Which of P, Q, G, T1 and T2 are needed: three C–C π bonds and one C–C σ bond of triacetylene with its C3–C4–C5 angle at 160°

Triacetylene (C₆H₂, SMILES C#CC#CC#C, with its heavy atoms numbered from the left), with its C3–C4–C5 angle set to 160°. It lies in the xy plane. Bond lengths in Å: C1–C2 1.21; C2–C3 1.35; C3–C4 1.22. We keep 8 electrons in 8 delocalized RHF/6-31G orbitals, named by their main parts, and freeze the other 30. Filled in the mean field: 1 = σ(C2–C3), 2 = πz(C3–C4) + πz(C1–C2), 3 = π(C3–C4), 4 = πz(C3–C4) − πz(C1–C2). Empty: 5 = πz*(C3–C4) − πz*(C1–C2), 6 = π*(C3–C4), 7 = πz*(C3–C4) + πz*(C1–C2), 8 = σ*(C2–C3).

H = Σ h_pq E_pq + ½ Σ (pq|rs)(E_pq E_rs − δ_qr E_ps), where E_pq = a_p†a_q + b_p†b_q, and a and b annihilate up and down electrons. Our bounds are for this finite model, defined by these rounded integrals, with h_pq = h_qp, (pq|rs) = (qp|rs) = (rs|pq) and all others zero. Repulsion integrals under 10 were replaced by their mean field. All energies are in millihartree.
h11 = −3888, h22 = −2887, h33 = −2891, h44 = −2528, h55 = −2326, h66 = −2628, h77 = −2453, h88 = −2683, h18 = 127, h24 = −203, h25 = −366, h27 = −28, h36 = −305, h45 = 147, h47 = −336, h57 = −218
(11|11) = 740, (11|22) = 429, (11|33) = 371, (11|44) = 334, (11|55) = 368, (11|66) = 416, (11|77) = 451, (11|88) = 712, (22|22) = 368, (22|33) = 332, (22|44) = 333, (22|55) = 341, (22|66) = 351, (22|77) = 384, (22|88) = 439, (33|33) = 463, (33|44) = 304, (33|55) = 309, (33|66) = 476, (33|77) = 353, (33|88) = 383, (44|44) = 333, (44|55) = 338, (44|66) = 317, (44|77) = 349, (44|88) = 350, (55|55) = 356, (55|66) = 328, (55|77) = 364, (55|88) = 378, (66|66) = 512, (66|77) = 382, (66|88) = 433, (77|77) = 416, (77|88) = 475, (88|88) = 736
(12|12) = 41, (13|13) = 21, (15|15) = 32, (16|16) = 28, (17|17) = 22, (18|18) = 157, (23|23) = 10, (24|24) = 123, (25|25) = 76, (27|27) = 66, (28|28) = 20, (36|36) = 134, (38|38) = 15, (45|45) = 85, (47|47) = 73, (48|48) = 12, (57|57) = 135, (58|58) = 17, (67|67) = 12, (68|68) = 30, (78|78) = 40
(11|25) = 133, (11|36) = 123, (11|45) = −12, (11|47) = 118, (22|25) = 47, (22|36) = 41, (22|47) = 50, (33|18) = −71, (33|24) = 106, (33|25) = 14, (33|27) = 14, (33|45) = −61, (33|47) = 17, (33|57) = 109, (44|24) = −10, (55|24) = −13, (55|57) = −14, (66|18) = −84, (66|24) = 106, (66|25) = 23, (66|27) = 17, (66|45) = −61, (66|47) = 24, (66|57) = 114, (77|24) = 11, (77|25) = 47, (77|36) = 40, (77|45) = −13, (77|47) = 51, (77|57) = 10, (88|25) = 131, (88|36) = 126, (88|45) = −13, (88|47) = 126
(12|15) = 36, (12|48) = −20, (12|78) = −37, (13|16) = 23, (13|38) = −15, (13|68) = −23, (14|17) = 12, (14|28) = −12, (14|58) = −10, (15|48) = −17, (15|78) = −33, (16|38) = −19, (16|68) = −27, (17|28) = −21, (17|58) = −19, (18|24) = −73, (18|27) = −66, (18|36) = −37, (18|45) = −10, (18|57) = −83, (23|67) = 10, (24|27) = 21, (24|36) = −21, (24|45) = −61, (24|57) = 124, (25|36) = 59, (25|47) = 72, (27|36) = 47, (27|45) = 46, (27|57) = 18, (28|58) = 18, (36|45) = 47, (36|47) = 59, (36|57) = −27, (38|68) = 19, (45|57) = −66, (48|78) = 21

We want the energy E of the lowest singlet to within 7. In which order should the standard conditions be added, and which make others redundant? The variational 2-RDM (two-electron reduced density matrix) lower bound, or bootstrap, is a semidefinite program. Its unknowns are the one- and two-body moments (expectation values), and it minimizes ⟨H⟩ under conditions that the true state meets. The moments that it finds, the minimizer, need not be those of any state. They can be taken real, and averaged over spin rotations and the changes of orbitals' signs that leave H unchanged. They obey the sum rules ⟨N⟩ = 8, ⟨E_pq N⟩ = 8⟨E_pq⟩ and ⟨S²⟩ = 0, with ⟨b_p†a_q S₊⟩ = 0 since S₊ = Σ a_p†b_p annihilates a singlet. The usual conditions are ⟨O†O⟩ ≥ 0 for every O that removes two electrons (the P condition), adds two (Q) or moves one (G), and each splits into a singlet and a triplet block by the spin of O. We start with Q alone. We leave aside doublet T2, which is by far the largest block. At each step we try several further conditions, and keep the cheapest that meets the target, or else the cheapest that gains at least two thirds as much as the best.

For orbital 1, say, α1 = a1†a1, β1 = b1†b1, α1′ = 1 − α1, n1 = E11, m1 = 2 − n1, S1 is its spin, and z1, s1 and d1 project on zero, single and double occupation. A configuration lists the number of electrons in each orbital. The upper bound comes from a trial state, here the lowest singlet eigenvector, at −14567.564. Its main configurations, with their weights rounded down, are 22220000 91.4%, 22202000 1.7%, 21211010 1.6%, 22020200 1.2%, 21121100 0.57%, 22110110 0.47%. Numbers are computed in floating point unless they are called proved. Proved bounds are rounded outwards. Unproved energies and gains can be off by 1 in their last digit, as we round them so that they add up. Working uses the printed numbers, an expectation value given without working uses the unrounded moments, and a 0 may be a small number rounded.

Step 1. Q alone gives −18290.776, which leaves a gap of 3723.212. We show a few of the moments, rounded, in units of 10⁻³. We mostly pick ones that differ a lot from the trial state's, or that a test below depends on.
moment | meaning | trial state | minimizer
d8 | σ*(C2–C3) doubly occupied | 4 | −2930
n8 | electrons in σ*(C2–C3) | 12 | −1930
m3n8 | holes in π(C3–C4) times electrons in σ*(C2–C3) | 2 | −6355
n6n8 | electrons in π*(C3–C4) times electrons in σ*(C2–C3) | 2 | 9294
S6·S8 | spin correlation of π*(C3–C4) and σ*(C2–C3) | −1 | −1993
E63 | an electron from π(C3–C4) to π*(C3–C4) | 9 | 1856
E81 | an electron from σ(C2–C3) to σ*(C2–C3) | 1 | −493
Against the trial state, the minimizer changes the terms of H that move no electrons by −1749.26. Among the others, it saves most on moving an electron from π(C3–C4) to π*(C3–C4) (−1970.11).

To find the numbered tests, we scan thousands of simple inequalities at the minimizer, and pick a few that it breaks, favouring short ones with a large estimated gain.

(1) This tests a diagonal element of P on σ*(C2–C3), with u = a8b8.
⟨u†u⟩ = ⟨α8β8⟩ = −2930, which is impossible. The trial state gives 3.6.

(2) X = −m3 − n8 takes integer values, so X² ≥ X.
⟨X⟩ = ⟨−m3 − n8⟩ = −1277 − (−1930) = 653
⟨X²⟩ = ⟨m3 + n8 + 2 z3 + 2 d8 + 2 m3n8⟩ = 1277 + (−1930) + 2(0) + 2(−2930) + 2(−6355) = −19223
⟨½X(X − 1)⟩ = ½(−19223) − ½(653) = −9938, which is impossible. The trial state gives 78.

Erdahl's T1 condition is ⟨O†O + OO†⟩ ≥ 0 for any sum O of products of three annihilators. The three-body terms cancel. T2 is like T1, but for products of a creator followed by two annihilators. Doublet or quartet limits O to that spin.
A condition's cost is its number of Lagrange multipliers: one for an equation or inequality, and r(r + 1)/2 for each spin block with r rows, which makes 6304 for P, Q and G. Its least eigenvalue is that of its matrix at the current minimizer, in the moments' units, with a row for each distinct product of operators. Its gain is the rise in the bound when we add it and solve again.
condition | cost | least eigenvalue | gain
singlet P | 666 | −2992 | 2511.364
triplet P | 406 | −1000 | 2182.745
singlet G | 2080 | −11976 | 3689.915
triplet G | 2080 | −5988 | 3001.992
doublet T1 | 14196 | −2996 | 3288.003
quartet T1 | 1596 | −1000 | 2085.399
quartet T2 | 25200 | −5988 | 3206.875
We keep singlet P, and the gap falls to 1211.848.

Step 2.
moment | meaning | trial state | minimizer
n5n7 | electrons in orbital 5 times electrons in orbital 7 | 21 | 1132
S5·S6 | spin correlation of orbital 5 and π*(C3–C4) | 0 | −263
E75 | an electron from orbital 5 to orbital 7 | 1 | −6
E75n6 | an electron from orbital 5 to orbital 7, times electrons in π*(C3–C4) | 10 | −1806
E85E78 | electrons from orbital 5 to σ*(C2–C3) and from σ*(C2–C3) to orbital 7 | 0 | −1839
With K = n5 + n6 + n7 + n8 electrons excited, ⟨K(K − 1)⟩/⟨K⟩ would be 1 for double excitations alone. It is 1.14 in the trial state and 2.22 in the minimizer, whose excitations come in larger bunches.

(3) This tests the amplitude for moving an electron from orbital 5 to orbital 7 with the T2 operators u = b8†a5a8 and v = b8†a7a8, writing (u,v) for ⟨u†v + vu†⟩.
(u,u) = ⟨α5α8β8′ + α5′α8′β8⟩ = ⟨β8 + α5α8 − α5β8 − α8β8⟩ = 27 + (−77) − (−24) − 17 = −43, which is already impossible
(v,v) = ⟨α7α8β8′ + α7′α8′β8⟩ = ⟨β8 + α7α8 − α7β8 − α8β8⟩ = 27 + (−233) − (−103) − 17 = −120, which is already impossible
(u,v) = ⟨a7†a5α8 − a7†a5β8⟩ = 610 − 300 = 310
For O = u − v, (O,O) = −43 + (−120) − 2(310) = −783, which is impossible. The trial state gives 3.3.

(4) This tests the amplitude for moving an electron from orbital 5 to orbital 7 with the P operators u = a5a6 and v = a6a7.
⟨u†u⟩ = ⟨α5α6⟩ = −195, which is already impossible
⟨v†v⟩ = ⟨α6α7⟩ = 111
⟨u†v⟩ = ⟨−a7†a5α6⟩ = 590
For O = 3u − 2v, ⟨O†O⟩ = 9(−195) + 4(111) − 12(590) = −8391, which is impossible. The trial state gives 76.

condition | cost | least eigenvalue | gain
triplet P | 406 | −778 | 694.824
singlet G | 2080 | −2382 | 1185.858
triplet G | 2080 | −678 | 617.485
doublet T1 | 14196 | −830 | 1145.529
quartet T1 | 1596 | −972 | 948.512
quartet T2 | 25200 | −1230 | 1130.996
We keep quartet T1, and the gap falls to 263.336.

Step 3.
moment | meaning | trial state | minimizer
m2 | holes in orbital 2 | 46 | 305
n5 | electrons in orbital 5 | 76 | 425
m3n6 | holes in π(C3–C4) times electrons in π*(C3–C4) | 75 | 525
E52E63 | electrons from orbital 2 to orbital 5 and from π(C3–C4) to π*(C3–C4) | −155 | −636
E81E72 | electrons from σ(C2–C3) to σ*(C2–C3) and from orbital 2 to orbital 7 | 87 | 582
⟨K(K − 1)⟩/⟨K⟩ is 2.91, against 1.14 in the trial state.

(5) This tests the amplitude for moving two electrons from σ(C2–C3) and orbital 2 to orbital 7 and σ*(C2–C3) with the T2 operators u = b7†b1a8 and v = b2†a8b8.
(u,u) = ⟨β1β7′α8 + β1′β7α8′⟩ = ⟨α8 + β1′β7 − β1′α8 − β7α8⟩ = 30 + 15 − 30 − 23 = −8, which is already impossible
(v,v) = ⟨β2′α8β8 + β2α8′β8′⟩ = ⟨1 − β2′ − α8 − β8 + β2′α8 + β2′β8 + α8β8⟩ = 1000 − 153 − 30 − 30 + 26 + 28 + 23 = 864
(u,v) = ⟨−b7†b8†b2b1⟩ = 154
For O = 6u − v, (O,O) = 36(−8) + 864 − 12(154) = −1272, which is impossible. The trial state gives 837.

(6) This tests the amplitude for moving two electrons from orbital 2 and π(C3–C4) to π*(C3–C4) and orbital 7 with the T1 operators u = b3a6a7, v = b3a5a6 and w = a2a3b3.
(u,u) = ⟨β3α6α7 + β3′α6′α7′⟩ = ⟨β3′ − β3′α6 − β3′α7 + α6α7⟩ = 132 − 131 − 65 + 61 = −3, which is already impossible
(v,v) = ⟨β3α5α6 + β3′α5′α6′⟩ = ⟨β3′ − β3′α5 − β3′α6 + α5α6⟩ = 132 − 85 − 131 + 94 = 10
(w,w) = ⟨α2α3β3 + α2′α3′β3′⟩ = ⟨1 − α2′ − α3′ − β3′ + α2′α3′ + α2′β3′ + α3′β3′⟩ = 1000 − 153 − 132 − 132 + 77 + 87 + 109 = 856
(u,v) = ⟨a7†a5β3′ − a7†a5α6⟩ = 45 − 36 = 9
(u,w) = ⟨a6†a7†a3a2⟩ = 179
(v,w) = ⟨a5†a6†a3a2⟩ = −138
For O = 4u − 3v − w, (O,O) = 16(−3) + 9(10) + 856 − 24(9) − 8(179) + 6(−138) = −1578, which is impossible. The trial state gives 734.

condition | cost | least eigenvalue | gain
triplet P | 406 | −22 | 8.562
singlet G | 2080 | −532 | 243.778
triplet G | 2080 | −66 | 12.476
doublet T1 | 14196 | −261 | 200.839
quartet T2 | 25200 | −235 | 189.490
The last addition has cut the gain of triplet P from 694.824 to 8.562. We keep singlet G, and the gap falls to 19.558.

Step 4.
moment | meaning | trial state | minimizer
m2m4 | holes in orbital 2 times holes in orbital 4 | 21 | 72
n5n7 | electrons in orbital 5 times electrons in orbital 7 | 21 | 72
n6n8 | electrons in π*(C3–C4) times electrons in σ*(C2–C3) | 2 | 28
S2·S8 | spin correlation of orbital 2 and σ*(C2–C3) | 1 | 3
E52E74 | electrons from orbital 2 to orbital 5 and from orbital 4 to orbital 7 | −194 | −298
Against the trial state, the minimizer changes the terms of H that move no electrons by +15.08. Among the others, it saves most on moving two electrons from orbitals 2 and 4 to orbitals 5 and 7 (−9.94), then a pair from σ(C2–C3) to σ*(C2–C3) (−9.42), then a pair from orbital 2 to orbital 7 (−7.82).
⟨K(K − 1)⟩/⟨K⟩ is 2.95, against 1.14 in the trial state.

(7) This tests the amplitude for moving two electrons from σ(C2–C3) and π(C3–C4) to π*(C3–C4) and σ*(C2–C3) with the T2 operators u = a6†a1a8 and v = b3†a8b8.
(u,u) = ⟨α1α6′α8 + α1′α6α8′⟩ = ⟨α8 + α1′α6 − α1′α8 − α6α8⟩ = 9 + 7 − 9 − 7 = 0
(v,v) = ⟨β3′α8β8 + β3α8′β8′⟩ = ⟨1 − β3′ − α8 − β8 + β3′α8 + β3′β8 + α8β8⟩ = 1000 − 27 − 9 − 9 + 8 + 7 + 8 = 978
(u,v) = ⟨−a6†b8†b3a1⟩ = −53
For O = 20u + v, (O,O) = 400(0) + 978 + 40(−53) = −1142, which is impossible. The trial state gives 845.

(8) The spin of orbital 2 can couple to σ*(C2–C3) only while that holds one electron, and S2·S8 is −¾ in a singlet and ¼ in a triplet. So S2·S8 ≤ ¼ s8.
⟨¼ s8 − S2·S8⟩ = ¼(2) − 3 = −2.5, which is impossible. The trial state gives 0.5.

condition | cost | least eigenvalue | gain
triplet P | 406 | −0.16 | 0.027
triplet G | 2080 | −44 | 7.647
doublet T1 | 14196 | −16 | 12.794
quartet T2 | 25200 | −38 | 13.000
We keep doublet T1, and the gap falls to 6.764.

That meets the target. Have later blocks made earlier ones redundant? We try without each, as long as one of P, Q and G stays whole to keep the moments bounded.
without | cost saved | gap
singlet P | 666 | 10.552
quartet T1 | 1596 | 6.870
singlet G | 2080 | 62.497
doublet T1 | 14196 | 19.558
We drop quartet T1, the most costly that the target can spare.

without | cost saved | gap
singlet P | 666 | 10.747
singlet G | 2080 | 66.319
doublet T1 | 14196 | 25.990
The target needs each of these.

T2′ extends T2 by letting each of its two squares add its own single annihilators, on any of the same orbitals, to O.
We are left with singlet Q, triplet Q, singlet P, singlet G and doublet T1, which cost 18014 and leave 6.870. For comparison, P, Q and G leave 13.069, and all nine blocks leave 3.866. Adding all of T2′ to those, at a cost of 164856, would leave 0.791.

For the conditions that we kept, the Lagrange multipliers write H as a constant plus terms with nonnegative expectation values (a sum-of-squares certificate, too long to print). Rounding them and the trial state, checking in exact arithmetic and rounding the result outwards proves −14574.434 ≤ E ≤ −14567.563.
Evaluating the certificate in the trial state shows where the remaining gap is, rounded so as to add up: 0.272 in singlet Q, 0.115 in triplet Q, 0.553 in singlet P, 1.863 in singlet G and 4.067 in doublet T1.